One electron in SO₃³⁹⁺, with neighbouring nuclei 1.2 bohr apart

Nuclei of charges 16, 8, 8 and 8 are fixed with the last three 1.2 bohr from the first, along perpendicular axes. In atomic units and in the continuum, an electron has h = −∇²/2 − Σ Zₖ/rₖ. Bound its lowest level E.

Final and intermediate bounds are rounded outwards (lower ones down, upper ones up), with their coefficients rounded in the safe direction and distances between nuclei down. Gaps come from the printed bounds.

1. The united atom. With kinetic shares 2/5, 1/5, 1/5, 1/5, h is an average of atoms of charge 40, so E ≥ −40²/2 = −800.

2. A ball around each nucleus. For any vector field F, −∇² ≥ div F − F². Take F outward, of size Z(1 − x²) with x = r/a, in disjoint balls of radius a, and zero outside. In a ball that leaves the potential −W, with W ≤ Z²(1 − x²)²/2 + 2Zx/a + Σ Zₖ/(dₖ − ax), summed over the other nuclei at distances dₖ. That sum is convex, so it lies below its chord. The resulting quartic is convex for x ≥ 0.6, and below that x² − x⁴/2 ≥ 0.82x². Outside the balls the attraction is harmonic, so it peaks on a surface, where it's below W. Hence E ≥ −max W.
Nucleus 1, a = 0.66: the chord runs from 24/1.2 = 20 to 24/0.54 ≤ 44.45, so
W ≤ 148 + 72.94x − 256x² + 128x⁴ ≤ max(148 + 72.94²/(4·209.92), 92.94) ≤ 154.4.
Nuclei 2, 3 and 4, a = 0.54: the chord runs from 16/1.2 + 16/1.697 ≤ 22.77 to 16/0.66 + 16/1.157 ≤ 38.08, so
W ≤ 54.77 + 44.94x − 64x² + 32x⁴ ≤ max(54.77 + 44.94²/(4·52.48), 67.71) ≤ 67.8.
So E ≥ −154.4.

3. A trial state. Put e^(−s) at nucleus 1, with s = 16r. Its kinetic energy is (1/2)·16², and its potential is 16·v(s), with v = 1/s − (1/s + 1)e^(−2s).
Charge 16 at the centre: v = 1.
Charge 24 at distance 1.2: s = 19.2 and v ≥ 0.052083.
So E ≤ (1/2)·16² − 16·(16 + 24·0.052083) ≤ −147.9.

Result: −154.4 ≤ E ≤ −147.9. Relative to the trial state's total binding, 147.9, the gaps are 441% (united atom) and 4.4% (balls). The nuclei repel by 384/1.2 + 192/(1.2√2) ≥ 433.1, so the total is at least 278.7, above the −128 of separated nuclei.

Second case. Nuclei of charges 16, 8, 8 and 8 are fixed with the last three 1.65 bohr from the first, along perpendicular axes.

1. The united atom. As in the last case.

2. A ball around each nucleus.
Nucleus 1, a = 0.825: the chord runs from 24/1.65 ≤ 14.55 to 24/0.825 ≤ 29.10, so
W ≤ 142.55 + 53.34x − 256x² + 128x⁴ ≤ max(142.55 + 53.34²/(4·209.92), 67.89) ≤ 146.0.
Nuclei 2, 3 and 4, a = 0.825: the chord runs from 16/1.65 + 16/2.333 ≤ 16.56 to 16/0.825 + 16/1.508 ≤ 30.01, so
W ≤ 48.56 + 32.85x − 64x² + 32x⁴ ≤ max(48.56 + 32.85²/(4·52.48), 49.41) ≤ 53.8.
So E ≥ −146.

3. A trial state. Put e^(−s) at nucleus 1, with s = 16r. Its kinetic energy is (1/2)·16², and its potential is 16·v(s), with v = 1/s − (1/s + 1)e^(−2s).
Charge 16 at the centre: v = 1.
Charge 24 at distance 1.65: s = 26.4 and v ≥ 0.037878.
So E ≤ (1/2)·16² − 16·(16 + 24·0.037878) ≤ −142.5.

Result: −146 ≤ E ≤ −142.5. Relative to the trial state's total binding, 142.5, the gaps are 461% (united atom) and 2.5% (balls). The nuclei repel by 384/1.65 + 192/(1.65√2) ≥ 315.0, so the total is at least 169, above the −128 of separated nuclei.

Third case. Nuclei of charges 16, 8, 8 and 8 are fixed with the last three 2 bohr from the first, along perpendicular axes.

1. The united atom. As in the last case.

2. A ball around each nucleus.
Nucleus 1, a = 1.1: the chord runs from 24/2 = 12 to 24/0.9 ≤ 26.67, so
W ≤ 140 + 43.77x − 256x² + 128x⁴ ≤ max(140 + 43.77²/(4·209.92), 55.77) ≤ 142.3.
Nuclei 2, 3 and 4, a = 0.9: the chord runs from 16/2 + 16/2.828 ≤ 13.66 to 16/1.1 + 16/1.928 ≤ 22.85, so
W ≤ 45.66 + 26.97x − 64x² + 32x⁴ ≤ max(45.66 + 26.97²/(4·52.48), 40.63) ≤ 49.2.
So E ≥ −142.3.

3. A trial state. Put e^(−s) at nucleus 1, with s = 16r. Its kinetic energy is (1/2)·16², and its potential is 16·v(s), with v = 1/s − (1/s + 1)e^(−2s).
Charge 16 at the centre: v = 1.
Charge 24 at distance 2: s = 32 and v ≥ 0.031249.
So E ≤ (1/2)·16² − 16·(16 + 24·0.031249) ≤ −139.9.

Result: −142.3 ≤ E ≤ −139.9. Relative to the trial state's total binding, 139.9, the gaps are 472% (united atom) and 1.7% (balls). A Gaussian basis gives −140.0 (uncertified), 2.3 above the lower bound and 0.1 below the upper. The nuclei repel by 384/2 + 192/(2√2) ≥ 259.8, so the total is at least 117.5, above the −128 of separated nuclei.